Nucleation of superconductivity at a surface in a stepped magnetic field

The linearized Ginzburg–Landau operator H = −∂²/∂x² + (−i∂/∂y − A(x))² acts in the continuum half-plane, with ∂ψ/∂x = 0 at x = 0. The field B = A′ is 0.5 for 0 < x < 0.5 and 1 for x > 0.5, and A(0) = 0. Enclose E, the bottom of the spectrum.

Bounds are rounded outwards (lower ones down, upper ones up), and the least values of G and the parabolas' minima are rounded down. Gaps come from the printed numbers.

Here A = ½x and x − 0.25 in turn. For ψ = e^(iky)f(x), the potential for f is (A − k)², with lowest level E(k).

From above, take f = 15 − 2x − x² on 0 < x < 3, and 0 elsewhere.
x | ∫f² | ∫f′² | ∫Af² | ∫A²f²
0 to 0.5 | 49913/480 | 19/6 | 48473/3840 | 111371/53760
0.5 to 3 | 18875/96 | 485/6 | 375/2 | 826125/3584
The best k is ⟨A⟩ ≈ 0.6657, with energy 0.2794 + 0.7737 − 0.4432, so E ≤ 0.610.

At k = 0.6, for any continuous F, expanding ∫(f′ + Ff)² ≥ 0 bounds E(k) by the least of G = F′ − F² + (A − 0.6)².
x | F | G | least
0 to 0.25 | 0.24x | 0.6 − 0.6x + 0.1924x² | 0.462
0.25 to 0.5 | −0.03 + 0.36x | 0.7191 − 0.5784x + 0.1204x² | 0.460
0.5 to 0.75 | −0.11 + 0.52x | 1.2304 − 1.5856x + 0.7296x² | 0.451
0.75 to 1 | −0.2 + 0.64x | 1.3225 − 1.444x + 0.5904x² | 0.468
1 to 1.25 | −0.24 + 0.68x | 1.3449 − 1.3736x + 0.5376x² | 0.467
1.25 to 1.5 | −0.24 + 0.68x | 1.3449 − 1.3736x + 0.5376x² | 0.467
1.5 to 1.75 | −0.18 + 0.64x | 1.3301 − 1.4696x + 0.5904x² | 0.454
1.75 to 2 | −0.04 + 0.56x | 1.2809 − 1.6552x + 0.6864x² | 0.486
above 2 | −0.92 + x | 0.8761 + 0.14x | 1.156
The boundary term has the right sign, as F(0) = 0 ≥ 0, so E(0.6) ≥ 0.451, against an uncertified estimate of 0.539.

Outside −2.5 ≤ k ≤ 2.75, |A − k| ≥ 2.5 for 0 ≤ x ≤ 0.5. Any zero of A − k then has 2.5 magnetic lengths of uniform field on each side. Cut out with Neumann ends, that oscillator starts above 0.98|B|, and the potential is higher everywhere else, so E(k) ≥ 0.98. In between, E(k) − k² is a minimum of functions linear in k, so it's concave and lies above its chords. Fine step potentials bound E(k) at each node:
k | E(k) ≥ | parabola below E back to the last node (rounded) | its minimum
−2.5 | 8.564 | – | –
0.3 | 0.586 | k² − 0.6493k + 0.6908 | 0.586 at 0.3
0.53 | 0.539 | k² − 1.0343k + 0.8063 | 0.538 at 0.52
0.6 | 0.539 | k² − 1.1300k + 0.8570 | 0.537 at 0.565
0.7 | 0.549 | k² − 1.2000k + 0.8990 | 0.539 at 0.6
1 | 0.638 | k² − 1.4033k + 1.0413 | 0.548 at 0.70
1.8 | 0.946 | k² − 2.4150k + 2.0530 | 0.594 at 1.21
2.75 | 0.999 | k² − 4.4942k + 5.7956 | 0.746 at 2.25
The weakest stretch, 0.53 to 0.6, gives E ≥ 0.537.

Finite elements at k = 0.567 give E ≤ 0.538377. Adding nodes where the bound is weakest, with each E(k) bounded to five places:
nodes | weakest k | lower | gap/max abs(B) | seconds
2 | 0.85 | −2.7 | 3.2 | 0.5
4 | 0.38 | 0.25 | 0.29 | 0.8
7 | 0.53 | 0.5340 | 0.0044 | 1
10 | 0.57 | 0.538324 | 5.3e-5 | 2
With 10 nodes, the parabolas stay above the unrounded upper bound outside [0.53, 0.6], so any minimizing k lies there.

At k = 0.567, ⟨x⟩ ≈ 0.77, ⟨(A − k)²⟩ ≈ 0.248 and E″ ≈ 1.3, and the regions hold 0.3782 and 0.6218 of the state (uncertified). The band dips at least 0.461 below the bulk Landau level 1.